Three strictly correlated electrons in a Gaussian dot

In the continuous plane, three electrons have a density ρ ∝ exp(−r²). Pairs at distance d repel with w = 1/√(d² + 1). V is the least mean repulsion of any plan, a joint distribution of the 3 positions with density ρ.

Bounds on V are rounded outwards (lower ones down, upper ones up), and percentages come from the printed numbers.

A first bound uses only ∫r²ρ = 3·1 = 3. As Σ_{i<j} d² = 3Σ|r_i|² − |Σr_i|², the mean d² of the 3 pairs is at most 1·3 = 3, and since w is falling and convex in d², V is at least 3 times w at that d²: V ≥ 1.50.

Upper bounds. The mean number N(r) within r is 1, 2 at r = 0.637, 1.05. Cut ρ into 1200 thin annuli of equal weight, deal them into 400 equally likely configurations, optimize each one's angles and rotate it at random. Placing electrons at N(r) = t, 1 + t, 2 + t for 0 < t < 1 gives V ≤ 1.66096, the zigzag t, 2 − t, 2 + t gives 1.64639, and annealing the deal gives 1.64254 (2 s).

Lower bounds. Suppose w ≥ g = u(r) + u(r′) + Σ_{l≤L} K_l(r, r′) cos lθ at all radii and mutual angles θ, where each kernel K_l is positive semidefinite. Summed over all pairs and self-pairs, its term is a sum of squared multipole moments, which average at least those of ρ (zero for l > 0). So V ≥ 2∫ρu + ½∬ρρK₀ − ½Σ∫ρK_l(r, r). A semidefinite program finds g in 18 radial splines, and interval arithmetic checks it everywhere, lowering it slightly where needed. Gaps to the best plan are relative to its repulsion:
L | unknowns | V ≥ | gap | time | g at r = r′ = 0.83
0 | 171 | 1.51803 | 7.6% | 5 s | 0.516
1 | 342 | 1.64188 | 0.040% | 7 s | 0.632 + 0.123 cos θ
2 | 513 | 1.64189 | 0.040% | 8 s | 0.632 + 0.123 cos θ
3 | 684 | no gain | 0.040% | 10 s | 0.632 + 0.123 cos θ
Terms of g under 0.0005 in size are left out.

So 1.64189 ≤ V ≤ 1.64254. What follows is uncertified.

The bound's derivative approximates the Kantorovich potential v = δV/δρ; a trap −v would balance the repulsion. The last three columns are averages over the best plan, for an electron at r and for the count within r:
r | N(r) | ρ | v − v(1.6) | outward force | distance to nearest neighbour | count's variance
0.26 | 0.20 | 0.89 | 0.570 | 0.31 | 1.2 | 0.16
0.47 | 0.59 | 0.77 | 0.492 | 0.42 | 0.93 | 0.27
0.6 | 0.91 | 0.67 | 0.435 | 0.45 | 1.0 | 0.43
0.71 | 1.19 | 0.58 | 0.385 | 0.46 | 1.2 | 0.36
0.83 | 1.49 | 0.48 | 0.329 | 0.47 | 1.3 | 0.25
0.96 | 1.81 | 0.38 | 0.269 | 0.46 | 1.4 | 0.40
1.1 | 2.11 | 0.28 | 0.205 | 0.45 | 1.2 | 0.42
1.3 | 2.45 | 0.18 | 0.118 | 0.42 | 1.3 | 0.25
1.6 | 2.77 | 0.074 | 0 | 0.37 | 1.8 | 0.18

How closely the rounded series for g follow w at r = r′ = 0.83:
θ | w | L = 1 | L = 2 | L = 3
15° | 0.977 | 0.751 | 0.751 | 0.751
30° | 0.919 | 0.739 | 0.739 | 0.739
45° | 0.844 | 0.719 | 0.719 | 0.719
60° | 0.769 | 0.694 | 0.694 | 0.694
75° | 0.703 | 0.664 | 0.664 | 0.664
90° | 0.649 | 0.632 | 0.632 | 0.632
105° | 0.605 | 0.600 | 0.600 | 0.600
120° | 0.571 | 0.571 | 0.571 | 0.571
150° | 0.529 | 0.525 | 0.525 | 0.525
180° | 0.516 | 0.509 | 0.509 | 0.509

Each program's dual is a relaxed pair distribution. In any plan 3 + 2⟨Σ_{i<j} cos lθ⟩ is a mean square, but these distributions need to keep it nonnegative only for l ≤ L:
l | L = 1 | L = 2 | L = 3 | plan
1 | 0.1 | 0.1 | 0.1 | 0.1
2 | 0.2 | 0.2 | 0.2 | 0.2
3 | 8 | 8 | 8 | 8
4 | 0.4 | 0.4 | 0.4 | 1.2
5 | 1.2 | 1.2 | 1.2 | 0.9
6 | 7 | 7 | 7 | 6

Some of the plan's configurations, as radii and angles from the outermost, with their repulsion before rounding:
1.4 at 0°, 1.1 at 147°, 0.19 at 264°: repulsion 1.62
1.2 at 0°, 1.1 at 133°, 0.33 at 248°: repulsion 1.66
1.6 at 0°, 0.67 at 122°, 0.43 at 253°: repulsion 1.62
2.0 at 0°, 0.52 at 113°, 0.47 at 251°: repulsion 1.56
1.9 at 0°, 0.60 at 119°, 0.43 at 255°: repulsion 1.58